Charge transfer with five strictly correlated electrons on 10 sites of a face-centred cubic lattice

A finite lattice model has five electrons, at most one per site. With coordinates in units of 1/√2, the sites are A (1,1,0), B (0,1,1), C (2,1,1), D (1,2,1), E (0,3,1), F (2,3,1), G (2,0,2), H (1,1,2), J (1,3,2), K (2,3,3). The Coulomb pair energy 60/r is rounded to w = 60, 42, 35, 30, 27, 24, 23 at squared distances r² = 1, 2, 3, 4, 5, 6, 7. For 0 ≤ x ≤ 0.9 the mean occupations are ρ = A 0.2, B 0.4, C 0.1 + x, D 0.5, E 1 − x, F 0.5, G 0.2, H 0.4, J 0.9, K 0.8. A plan is a mixture of configurations (lists of occupied sites) with these means, and V(x) is the least mean repulsion of any plan.

The pair energies are
   B  C  D  E  F  G  H  J  K
A 60 60 60 35 35 35 42 30 23
B    42 60 42 30 35 60 35 24
C       60 30 42 60 60 35 30
D          60 60 35 60 60 35
E             42 23 35 60 30
F                27 35 60 42
G                   60 27 27
H                      42 35
J                         60

Lower bounds. For a potential u on the sites, let c be the least of repulsion minus summed u over the 252 configurations. Averaging over a plan gives V(x) ≥ c + Σ u_i ρ_i(x), a line of slope u_C − u_E. Each u below is optimal at the stated x, and a configuration that attains c is in brackets.
1. At x = 0, u = (24, 49, 31, 109, 68, 68, 0, 60, 111, 44) has c = 416 − 331 = 85 (AEFHJ) and Σuρ = 343.1 − 37x, so V ≥ 428.1 − 37x.
2. At x = 0.9, u = (24, 12, 61, 84, 24, 43, 0, 48, 79, 19) has c = 453 − 267 = 186 (ACDJK) and Σuρ = 208.7 + 37x, so V ≥ 394.7 + 37x.
3. Lines 1 and 2 cross at x ≈ 0.45, where u = (18, 26, 43, 98, 45, 57, 0, 55, 95, 33) has c = 416 − 270 = 146 (AEFHJ) and Σuρ = 274.7 − 2x, so V ≥ 420.7 − 2x.
4. Lines 1 and 3 cross at x ≈ 0.21, where u = (24, 37, 43, 109, 56, 68, 0, 60, 111, 44) has c = 416 − 319 = 97 (AEFHJ) and Σuρ = 327.5 − 13x, so V ≥ 424.5 − 13x.
5. Lines 2 and 3 cross at x ≈ 0.67, where u = (11, 17, 43, 93, 33, 52, 0, 53, 88, 28) has c = 392 − 220 = 172 (ADGJK) and Σuρ = 241.6 + 10x, so V ≥ 413.6 + 10x.
6. Lines 1 and 4 cross at x = 0.15, where u = (19, 37, 38, 104, 56, 68, 0, 60, 111, 44) has c = 416 − 314 = 102 (AEFHJ) and Σuρ = 323.5 − 18x, so V ≥ 425.5 − 18x.
7. Lines 3 and 4 cross at x ≈ 0.35, where u = (18, 31, 43, 103, 50, 62, 0, 60, 105, 38) has c = 416 − 295 = 121 (AEFHJ) and Σuρ = 301.7 − 7x, so V ≥ 422.7 − 7x.
8. Lines 3 and 5 cross at x ≈ 0.59, where u = (16, 22, 43, 96, 41, 55, 0, 53, 91, 31) has c = 392 − 234 = 158 (ADGJK) and Σuρ = 260.7 + 2x, so V ≥ 418.7 + 2x.
9. Lines 1 and 6 cross at x ≈ 0.14, where u = (19, 44, 31, 104, 63, 68, 0, 60, 111, 44) has c = 416 − 321 = 95 (AEFHJ) and Σuρ = 332.6 − 32x, so V ≥ 427.6 − 32x.
10. Lines 5 and 8 cross at x ≈ 0.64, where u = (14, 20, 43, 96, 39, 55, 0, 53, 91, 31) has c = 392 − 232 = 160 (ADGJK) and Σuρ = 257.5 + 4x, so V ≥ 417.5 + 4x.

Upper bounds. At both ends, and wherever the highest line changes, a plan attains it:
x = 0: 0.2 AEFHJ + 0.2 BEFJK + 0.2 DEGJK + 0.1 BCEJK + 0.1 BDEJK + 0.1 DEFHK + 0.1 DEHJK costs 0.2·416 + 0.2·425 + 0.2·417 + 0.1·388 + 0.1·466 + 0.1·434 + 0.1·477 = 428.1.
Lines 1 and 9, x = 0.5/5 = 0.1: 0.2 AEFHJ + 0.2 BCEJK + 0.2 DEGJK + 0.1 BDFJK + 0.1 BEFJK + 0.1 DEFHK + 0.1 DEHJK costs 0.2·416 + 0.2·388 + 0.2·417 + 0.1·466 + 0.1·425 + 0.1·434 + 0.1·477 = 424.4.
Lines 9 and 6, x = 2.1/14 = 0.15: 0.25 BCEJK + 0.2 AEFHJ + 0.2 DEGJK + 0.15 BDFJK + 0.1 DEFHK + 0.05 DEHJK + 0.05 EFHJK costs 0.25·388 + 0.2·416 + 0.2·417 + 0.15·466 + 0.1·434 + 0.05·477 + 0.05·441 = 422.8.
Lines 6 and 4, x = 1/5 = 0.2: 0.3 BCEJK + 0.2 AEFHJ + 0.2 DEGJK + 0.1 BDFJK + 0.1 DEFHK + 0.1 DFHJK costs 0.3·388 + 0.2·416 + 0.2·417 + 0.1·466 + 0.1·434 + 0.1·489 = 421.9.
Lines 4 and 7, x = 1.8/6 = 0.3: 0.2 AEFHJ + 0.2 BCEJK + 0.1 BCFJK + 0.1 BDGJK + 0.1 CDEJK + 0.1 DEFHK + 0.1 DEGJK + 0.1 DFHJK costs 0.2·416 + 0.2·388 + 0.1·400 + 0.1·398 + 0.1·460 + 0.1·434 + 0.1·417 + 0.1·489 = 420.6.
Lines 7 and 3, x = 2/5 = 0.4: 0.2 BDGJK + 0.2 CDEJK + 0.1 AEFHJ + 0.1 AFHJK + 0.1 BCEJK + 0.1 BCFJK + 0.1 CEFHJ + 0.1 DEFHK costs 0.2·398 + 0.2·460 + 0.1·416 + 0.1·404 + 0.1·388 + 0.1·400 + 0.1·441 + 0.1·434 = 419.9.
Lines 3 and 8, x = 2/4 = 0.5: 0.2 BDGJK + 0.2 CDEJK + 0.2 CEFHJ + 0.1 AEFHK + 0.1 AFHJK + 0.1 BCDJK + 0.1 BCFJK costs 0.2·398 + 0.2·460 + 0.2·441 + 0.1·354 + 0.1·404 + 0.1·441 + 0.1·400 = 419.7.
Lines 8 and 10, x = 1.2/2 = 0.6: 0.2 BCDJK + 0.2 CEFHJ + 0.1 ADGJK + 0.1 AFHJK + 0.1 BCFJK + 0.1 BDGJK + 0.1 CDEJK + 0.1 CEFHK costs 0.2·441 + 0.2·441 + 0.1·392 + 0.1·404 + 0.1·400 + 0.1·398 + 0.1·460 + 0.1·381 = 419.9.
Lines 10 and 5, x = 3.9/6 = 0.65: 0.3 BCDJK + 0.2 CEFHJ + 0.15 ADGJK + 0.1 BCFJK + 0.1 CEFHK + 0.05 AFHJK + 0.05 CEHJK + 0.05 DFGJK costs 0.3·441 + 0.2·441 + 0.15·392 + 0.1·400 + 0.1·381 + 0.05·404 + 0.05·417 + 0.05·433 = 420.1.
Lines 5 and 2, x = 18.9/27 = 0.7: 0.2 ADGJK + 0.2 BCDJK + 0.2 BCFJK + 0.2 CEFHJ + 0.1 CDHJK + 0.1 CEFHK costs 0.2·392 + 0.2·441 + 0.2·400 + 0.2·441 + 0.1·477 + 0.1·381 = 420.6.
x = 0.9: 0.2 ACFHJ + 0.2 BCDJK + 0.2 BCFJK + 0.2 CDGJK + 0.1 CDHJK + 0.1 CEFHK costs 0.2·441 + 0.2·441 + 0.2·400 + 0.2·429 + 0.1·477 + 0.1·381 = 428.
Mixing neighbouring plans attains it in between, so V is exact throughout. Its greatest sag below its end-to-end chord is 8.34, and relative to that the largest gap was 101% with 2 lines, 18% with 3, 11% with 4, 4.4% with 5 to 7, 2.2% with 8 and 0.90% with 9.

At a kink two potentials are optimal, so their difference stops a combination of counts n from fluctuating:
x | slope | in every optimal plan
0.1 | −37 → −32 | n(ABDE) = 2
0.15 | −32 → −18 | n(C) − n(BE) = −1
0.2 | −18 → −13 | n(ACD) = 1
0.3 | −13 → −7 | n(CGH) = 1
0.4 | −7 → −2 | n(ACG) − n(J) = 0
0.5 | −2 → 2 | n(CG) − n(BEJ) = −1
0.6 | 2 → 4 | n(ABE) = 1
0.65 | 4 → 10 | n(CGH) − n(E) = 1
0.7 | 10 → 37 | 27n(C) + 22n(A) + 9n(G) + 4n(BH) = 31, and also n(AC) = 1
For any bias b between 10 and 37, V(x) − bx is least at x = 0.7.